An electron in a layer with a magnetic field and a Robin wall: local-energy bounds

In effective atomic units, H = −½ d²/dz² + ½z² acts in the 1D continuum region 0 < z < 2, with ψ = 0 at z = 0 and ∂ψ/∂z = −2ψ at z = 2. A magnetic field B = 1 lies in the plane of the walls, and the momentum along them centres its parabola at z = 0. Bound E, the lowest level, from both sides.

Bounds, including intermediate ones, are rounded outwards (lower ones down, upper ones up). Gaps and shortfalls come from the printed numbers.

Since ½z² ≥ 0, and the lowest level without it is at least 0.8258, E ≥ 0.8258.

Put z = 2x and write ψ = f(x). On 0 < x < 1,
  Hf = [−f″ + 16x² f]/8.
The boundary conditions are f(0) = 0 and f′(1) = −4f(1). If f > 0 inside, E lies between the extremes of the local energy e = Hf/f (Barta). For e to stay finite, f needs f″(0) = 0.

For f = a₀ + a₁x + a₂x² + a₃x³ that means a₀ = 0, a₂ = 0 and 4a₀ + 5a₁ + 6a₂ + 7a₃ = 0, so f = 7x − 5x³ = x(7 − 5x²). Then e = (15 + 56x² − 40x⁴)/(28 − 20x²), which is least at x = 0 and greatest at x = 1, so 15/28 ≤ E ≤ 3.875.

Degree 4 allows:
  f = x(4 − 4x² + x³) = 4x − 4x³ + x⁴,
  f′ = 4 − 12x² + 4x³,
  f″ = −24x + 12x²,
  8·Hf = 24x − 12x² + 64x³ − 64x⁵ + 16x⁶,
  e = (6 − 3x + 16x² − 16x⁴ + 4x⁵)/(8 − 8x² + 2x³).
Expand both polynomials in x^j(1 − x)^(5 − j):
j | numerator | denominator | ratio
0 | 6 | 8 | 0.75
1 | 27 | 40 | 0.68
2 | 64 | 72 | 0.89
3 | 90 | 58 | 1.55
4 | 50 | 20 | 2.50
5 | 7 | 2 | 3.50
The denominators are positive, so f has no other zero and e is a weighted mean of the ratios. Rows 1 and 5, rounded outwards, prove 0.67 ≤ E ≤ 3.50.

Degree 7 does better:
  f = x(9 − 19x² − 2x³ + 32x⁴ − 25x⁵ + 6x⁶) = 9x − 19x³ − 2x⁴ + 32x⁵ − 25x⁶ + 6x⁷,
  f′ = 9 − 57x² − 8x³ + 160x⁴ − 150x⁵ + 42x⁶,
  f″ = −114x − 24x² + 640x³ − 750x⁴ + 252x⁵,
  8·Hf = 114x + 24x² − 496x³ + 750x⁴ − 556x⁵ − 32x⁶ + 512x⁷ − 400x⁸ + 96x⁹,
  e = (57 + 12x − 248x² + 375x³ − 278x⁴ − 16x⁵ + 256x⁶ − 200x⁷ + 48x⁸)/(36 − 76x² − 8x³ + 128x⁴ − 100x⁵ + 24x⁶).
Expand both polynomials in x^j(1 − x)^(8 − j):
j | numerator | denominator | ratio
0 | 57 | 36 | 1.583
1 | 468 | 288 | 1.625
2 | 1432 | 932 | 1.536
3 | 2331 | 1552 | 1.502
4 | 2287 | 1468 | 1.558
5 | 1274 | 828 | 1.539
6 | 418 | 280 | 1.493
7 | 79 | 52 | 1.519
8 | 6 | 4 | 1.500
Rows 6 and 1, rounded outwards, prove 1.492 ≤ E ≤ 1.625. Subdivision sharpens that to 1.500 ≤ E ≤ 1.593, with e least at x = 1.

The next level is Δ ≈ 2.86 higher. Polynomials fitted to flatten e about a numerical solution's energy, checked exactly, give:
degree | lower | upper | gap/Δ | seconds
5 | 1.39 | 1.78 | 0.14 | 0.009
7 | 1.527 | 1.547 | 0.0070 | 0.01
9 | 1.53728 | 1.53764 | 1.3e-4 | 0.02
11 | 1.537450 | 1.537473 | 8.0e-6 | 0.02
14 | 1.53746111 | 1.53746130 | 6.6e-8 | 0.03

At E ≈ 1.537 the eigenfunction's series begins x − 2.05x³ + 2.06x⁵, and f/9 begins x − 2.11x³ − 0.222x⁴ + 3.56x⁵. The printed f of degree 7 has ⟨z⟩ ≈ 1.048, against 1.052 for the eigenfunction (both uncertified). Its bounds are 0.033 Δ apart, while its mean energy is only 3.2e-5 Δ above E (from unrounded values). The comparison bound falls short of the best upper bound by 0.25 Δ (potential's minimum).

Local-energy bounds on the same level with ∂ψ/∂z = −σψ at z = 2:
σ | lower | upper
0 | 1.2644 | 1.2645
0.5 | 1.3754 | 1.3755
5 | 1.6431 | 1.6432
∞ (ψ = 0) | 1.7648 | 1.7649